Two fermions and an impurity in a one-dimensional trap

Two identical fermions A of mass 1 and an atom B of mass 6 move on a continuous line, each in a harmonic trap with ħ = ω = 1. Pairs repel by gδ(x − x′), with g(AB) = 5. E is the third level of even parity of the internal motion, without the centre of mass's ½.

Bounds are rounded outwards (lower ones down, upper ones up). Gaps come from the printed numbers.

In mass-scaled coordinates this is a plane oscillator, where a pair of reduced mass μ makes a δ line of strength γ = g√μ: 5√(6/7) = 4.6291 for AB. Each ordering fills a wedge of angle φ, with cos²φ = (1/2) × (6/7)/1² = 3/7 (49.107°) for AAB and cos²φ = (6/7) × (6/7)/6² = 1/49 (81.787°) for ABA. Free levels are 3, 5, 5, 7, 7, 7, 9, 9, …, and hard cores on all three pairs give 3 + 180°/49.107° in AAB, so 5 ≤ E ≤ 6.666.

In the free states with (3, 1) and (1, 3) quanta along and across AA, √π V = 2 × 4.6291 × [[108/343, 108/343], [108/343, 138/343]] ≈ [[2.915, 2.915], [2.915, 3.725]], with eigenvalues 0.377 and 6.263, so first order estimates 5 + 6.263/√π = 8.534, beyond even the hard-core value.

Weinstein weakens each line by letting it act on only n Hermite modes. With G their free resolvent, each negative eigenvalue of 1/γ + G(ε) is a level lifted above ε. Take ε = 5.47 and the mode exp(−x²/2), which leaves 4.97 for the motion across. On one line G = Γ(−2.235)/2Γ(−1.735) = −0.3477. Between lines √π G = Σⱼ C(2j, j) 4⁻ʲ cos²ʲφ/(2j + 1 − ε):
AB and the other AB: −1/4.47 − (1/98)/2.47 − (3/19208)/0.47 + 2.66×10⁻⁶/1.53 + 4.74×10⁻⁸/3.53 + …, so the whole series gives G = −0.1287.
On the normalized difference of the AB modes, 1/γ + G = 0.2160 − 0.3477 + 0.1287 ≈ −0.0030. Of three free levels under 5.47, two can stay, so E ≥ 5.47. At 5.52, 0.048 lifts zero of three, too few.

Rayleigh–Ritz with polynomials in each wedge's polar coordinates gives upper bounds. Gaps are relative to the shift from 5, about 1.29.
n | trial functions | lower | upper | gap | time
1 | hard cores | 5.47 | 6.67 | 93% | 30 ms
2 | hard cores | 5.57 | 6.67 | 85% | 40 ms
4 | 36 | 6.284 | 6.325 | 3.2% | 40 ms
8 | 78 | 6.286969 | 6.287011 | 0.0033% | 50 ms
16 | 170 | 6.2870085 | 6.2870107 | 0.00017% | 80 ms
32 | 272 | 6.28701054 | 6.28701070 | 1.2×10⁻⁵% | 0.16 s
So 6.28701054 ≤ E ≤ 6.28701070.

The same methods enclose the other low levels of this symmetry.
level | free | bounds (lower at n = 8) | all cores hard
lowest | 3 | [4.338207, 4.338215] | 1 + 180°/49.107° ≈ 4.665 in AAB
second | 5 | [5.178504, 5.178506] | 1 + 360°/81.787° ≈ 5.402 in ABA
fourth | 7 | [7.161598, 7.161605] | 3 + 360°/81.787° ≈ 7.402 in ABA
fifth | 7 | [7.965684, 7.965686] | 1 + 360°/49.107° ≈ 8.331 in AAB
sixth | 7 | [8.24379, 8.24396] | 5 + 180°/49.107° ≈ 8.665 in AAB

Scaling all couplings:
g(AB) | lower at n = 16 | upper
0.5 | 5.3083798 | 5.3083799
2.5 | 5.9766255 | 5.9766269
10 | 6.4830817 | 6.4830840
50 | 6.6328657 | 6.6328674